First stop band for sound in a laminate of three layers

Longitudinal waves cross an infinite laminate of period 1, obeying −(p u′)′ = λ w u with λ = (2πν)². Its layers have thicknesses d = 0.3, 0.6 and 0.1, moduli p = 10, 1 and 5, and densities w = 8, 3 and 3. Bound the frequencies ν₁ and ν₂ at the edges of the first gap.

Bounds are rounded outwards (lower ones down, upper ones up). Percentages come from the printed numbers, and those after “at least” are rounded down.

The edges are the two lowest antiperiodic eigenvalues λⱼ = 1/xⱼ, and by Hadamard's theorem the period's transfer matrix has (2 + tr T)/4 = Π(1 − λxⱼ). A layer with r = d/p, m = wd and φ² = λrm multiplies (u, pu′) by [[cos φ, r sin φ/φ], [−λm sin φ/φ, cos φ]]. The running product T is a power series with exact rational coefficients, shown here cut short and rounded:

through layer | r | m | T₁₁ | T₁₂ | T₂₁ | T₂₂
1 | 0.03 | 2.4 | 1 − 0.036λ + 0.000216λ² | 0.03 − 0.00036λ | −2.4λ + 0.0288λ² | 1 − 0.036λ + 0.000216λ²
2 | 0.6 | 1.8 | 1 − 2.016λ + 0.344736λ² | 0.63 − 0.14616λ | −4.2λ + 1.7136λ² | 1 − 0.63λ + 0.078624λ²
3 | 0.02 | 0.3 | 1 − 2.103λ + 0.38514λ² | 0.65 − 0.16067λ | −4.5λ + 2.3313λ² | 1 − 0.822λ + 0.12455λ²

The full, unrounded product has
(2 + tr T)/4 ≈ 1 − 0.73125 λ + 0.127424 λ² − 0.00827153 λ³ + 0.000282321 λ⁴ − 5.97006×10⁻⁶ λ⁵ + …

The xⱼ are the Green's operator's eigenvalues, all positive, and Newton's identities give its traces sₙ = Σ xⱼⁿ:
s₁ = Σr Σm/4 = 0.65×4.5/4 = 0.73125
s₂ ≈ 0.73125 s₁ − 0.127424 × 2 ≈ 0.279879
s₃ ≈ 0.73125 s₂ − 0.127424 s₁ + 0.00827153 × 3 ≈ 0.136297
s₄ ≈ 0.73125 s₃ − 0.127424 s₂ + 0.00827153 s₁ − 0.000282321 × 4 ≈ 0.0689232
s₅ ≈ 0.73125 s₄ − 0.127424 s₃ + 0.00827153 s₂ − 0.000282321 s₁ + 5.97006×10⁻⁶ × 5 ≈ 0.0351710

Since x₁ ≤ s₁, ν₁ ≥ 0.186 (Lyapunov, Krein). The ratio sₙ/sₙ₋₁ bounds x₁ from below, being a weighted mean of the xⱼ. Likewise the roots of (s₃ − xs₂)(s₅ − xs₄) = (s₄ − xs₃)² are Ritz values, and bound x₁ and x₂ from below. From these s₂ to s₅, x² − 0.63032x + 0.060697 ≈ 0, so x₁ ≥ 0.51170 and x₂ ≥ 0.118. Each leaves less of s₅ for the other: x₁⁵ + x₂⁵ ≤ s₅, with x₂ ≤ x₁, gives x₁ ≤ 0.51190 and x₂ ≤ 0.156. The exact traces confirm all four. Without rounding, in terms of ν = 1/(2π√x), and ending at other traces, against a true gap of about 0.21988 (uncertified, from the roots of 2 + tr T):

last trace | ν₁ | ν₂ | share of the gap proved
1 | ≥ 0.186 | ≥ 0.263 | none
2 | [0.218, 0.258] | ≥ 0.263 | 2.27%
3 | [0.2218, 0.2281] | ≥ 0.303 | 34.1%
4 | [0.22235, 0.22317] | [0.345, 0.621] | 55.4%
5 | [0.222448, 0.222490] | [0.405, 0.463] | 83.0%
6 | [0.2224565, 0.2224584] | [0.433, 0.446] | 95.8%
7 | [0.2224569, 0.2224570] | [0.4404, 0.4430] | 99.1%
8 | [0.2224569, 0.2224570] | [0.44197, 0.44245] | 99.8%
9 | [0.2224569, 0.2224570] | [0.442267, 0.442359] | 99.97%

Nine traces take 16 ms and forbid 0.2224570 < ν < 0.442267, a band 66% as wide as its central frequency. By their upper bounds, the two edges supply at least 69% and 17% of s₁, and 98% and 1.5% of s₃. The travel time is Σ√(rm) ≈ 0.268 + 1.04 + 0.0775, so Bragg's condition gives ν ≈ 0.361, inside the gap.